Casimir inequalities for a spin-½ Heisenberg strip with three sites, one square and three pentagons per cell

Each cell n ∈ ℤ has spins aₙ, bₙ and cₙ of length ½ (ħ = 1), and

H = Σₙ [aₙ·bₙ + bₙ·cₙ₊₁ + aₙ·cₙ + cₙ·aₙ₊₁ + 2 cₙ·aₙ₊₂].

Bound the ground-state energy per cell, e, in exact rationals by adding angular momenta.

Bounds and percentage ranges are rounded outwards (lower ends down, upper ends up). The gap and percentages come from the printed bounds.

Averaged over n, let x = ⟨aₙ·bₙ + bₙ·cₙ₊₁⟩/2, y = ⟨aₙ·cₙ⟩, z = ⟨cₙ·aₙ₊₁⟩ and u = ⟨cₙ·aₙ₊₂⟩, so that e = 2x + y + z + 2u. A block here is two groups of spins, with one coupling inside each and one between them. The pairs in a group of total length A add up to [A(A + 1) − Σs(s + 1)]/2, and groups of lengths A ≥ B have a scalar product in [−B(A + 1), AB]. A block's lowest level, averaged over its images under the lattice's symmetries, is a linear inequality on the means, and a linear program combines these.

Single bonds give x ≥ −3/4, y ≥ −3/4, z ≥ −3/4 and u ≥ −3/4, so e ≥ −3/2 − 3/4 − 3/4 − 3/2 = −9/2 = −4.5.

Blocks of three spins:
- a₃·(c₁ + b₃) ≥ −½×(1 + 1), so x + u ≥ −1 (the last optimum had −3/2).
- c₁·(a₁ + a₂) ≥ −½×(1 + 1), so y + z ≥ −1 (was −3/2).
Then e = 2(x + u) + (y + z) ≥ −2 − 1 = −3. An optimal point is x = −1/2, y = −1/2, z = −1/2, u = −1/2.

Blocks of four spins:
- a₃·(c₁ + b₃ + c₃) ≥ −½×(3/2 + 1), so x + y + u ≥ −5/4 (was −3/2).
- a₃·(c₁ + c₂ + b₃) ≥ −½×(3/2 + 1), so x + z + u ≥ −5/4 (was −3/2).
Then e = (x + y + u) + (x + z + u) ≥ −5/4 − 5/4 = −5/2 = −2.5. An optimal point is x = −1/2, y = −3/8, z = −3/8, u = −3/8. Such blocks of five or six gain nothing in x, y, z and u alone.

Bring in the uncoupled p = ⟨bₙ·cₙ + bₙ·aₙ₊₁⟩/2, q = ⟨bₙ·aₙ₊₃ + cₙ·bₙ₊₂⟩/2 and r = ⟨aₙ·aₙ₊₂ + cₙ·cₙ₊₂⟩/2, which must cancel in the end:
- With c₁ + b₃ + c₃ of length ½ or 3/2, 3 a₃·(c₁ + b₃ + c₃) + c₁·b₃ + c₁·c₃ + b₃·c₃ is at least −9/4 − 3/4 = −3 or −15/4 + 3/4 = −3, so 3x + 3y + 3u + p + q + r ≥ −3.
- With c₁ + a₂ of length 0 or 1, −2 b₁·(c₁ + a₂) + c₁·a₂ is at least 0 − 3/4 = −3/4 or −1 + 1/4 = −3/4, so z − 4p ≥ −3/4.
- With b₃ + c₃ of length 0 or 1, −2 c₁·(b₃ + c₃) + b₃·c₃ is at least 0 − 3/4 = −3/4 or −1 + 1/4 = −3/4, so p − 2q − 2r ≥ −3/4.
Then e = (1/3)(3x + 3y + 3u + p + q + r) + (7/8)(x + z + u) + (1/8)(x + u) + (1/8)(z − 4p) + (1/6)(p − 2q − 2r) ≥ −1 − 35/32 − 1/8 − 3/32 − 1/8 = −39/16 = −2.4375. An optimal point is x = −1/4, y = −3/16, z = −1/4, u = −3/4, p = 1/8, q = 1/4, r = 3/16.

All two-group blocks of up to six among nine consecutive spins (ordered a₁, b₁, c₁, a₂, …), with 17 unknowns, give e ≥ −2.2865 from 14 inequalities, a separate certificate that is not printed. The uncoupled p, q and r were picked with hindsight, by trying subsets of the means in this program's certificate.

From above, take products of blocks in which two groups at full length are coupled to their least total spin. The projection theorem gives the moments, and a bond between blocks has their product. Periods of 1, 2 and 3 cells were searched.
- Single spins, repeated every cell: point a₁ up and b₁, c₁ down. Then x = (−1/4 + 1/4)/2 = 0, y = −1/4, z = −1/4 and u = −1/4, so e ≤ −1.
- Pairs, repeated every cell: couple c₁ with a₃ to a singlet, so that ⟨c₁·a₃⟩ = −3/4; point b₁ up. Then x = 0, y = 0, z = 0 and u = −3/4, so e ≤ −3/2 = −1.5.
- Up to five spins, repeated every two cells: couple b₁ + a₄ (spin 1) with c₂ + b₄ (spin 1) to a singlet, so that, for example, ⟨b₁·c₂⟩ = −1/2; couple c₁ with a₃ to a singlet, so that ⟨c₁·a₃⟩ = −3/4. Then x = (2×0 − 2×1/2)/4 = −1/4, y = 0, z = 0 and u = (−3/4 − 1/2)/2 = −5/8, so e ≤ −7/4 = −1.75.

Numerically, locally translation-invariant density matrices on 11 spins certify e ≥ −2.040 (1 s for the best cluster tried), and a matrix-product state of bond dimension 32 certifies e ≤ −1.933 (2 s). The gap between the rational bounds −2.2865 (from all two-group blocks) and −7/4 is 0.537, about 28% of |e| ≈ 1.933. By the numerical bounds, the rational lower bound's own error is 45 to 66% of that gap.

The matrix-product state has x = −0.307, y = −0.113, z = −0.093, u = −0.557, p = 0.031, q = 0.174 and r = 0.070 (uncertified). Its excess over −39/16 is the sum of each inequality's slack times its multiplier:

inequality | slack | multiplier | product
3x + 3y + 3u + p + q + r ≥ −3 | 0.344 | 1/3 | 0.115
x + z + u ≥ −5/4 | 0.293 | 7/8 | 0.256
x + u ≥ −1 | 0.136 | 1/8 | 0.017
z − 4p ≥ −3/4 | 0.533 | 1/8 | 0.067
p − 2q − 2r ≥ −3/4 | 0.293 | 1/6 | 0.049

These products, from the rounded means, add up to 0.504.

With coupling J on the u bonds, e = 2x + y + z + Ju. Keep to coupled pairs. Other blocks then matter too:
- b₁·(a₁ + c₂) ≥ −½×(1 + 1), so x ≥ −1/2.
- a₂·(c₁ + b₂ + c₂) ≥ −½×(3/2 + 1), so x + y + z ≥ −5/4.
- a₃·(c₁ + c₂ + b₃ + c₃) ≥ −½×(2 + 1), so x + y + z + u ≥ −3/2.

J | optimal x, y, z, u | e ≥
0 to 1 | −1/2, −1/2, −1/4, −1/4 | −7/4 − (1/4)J
1 to 2 | −1/2, −1/4, −1/4, −1/2 | −3/2 − (1/2)J
2 to 4 | −1/4, −1/4, −1/4, −3/4 | −1 − (3/4)J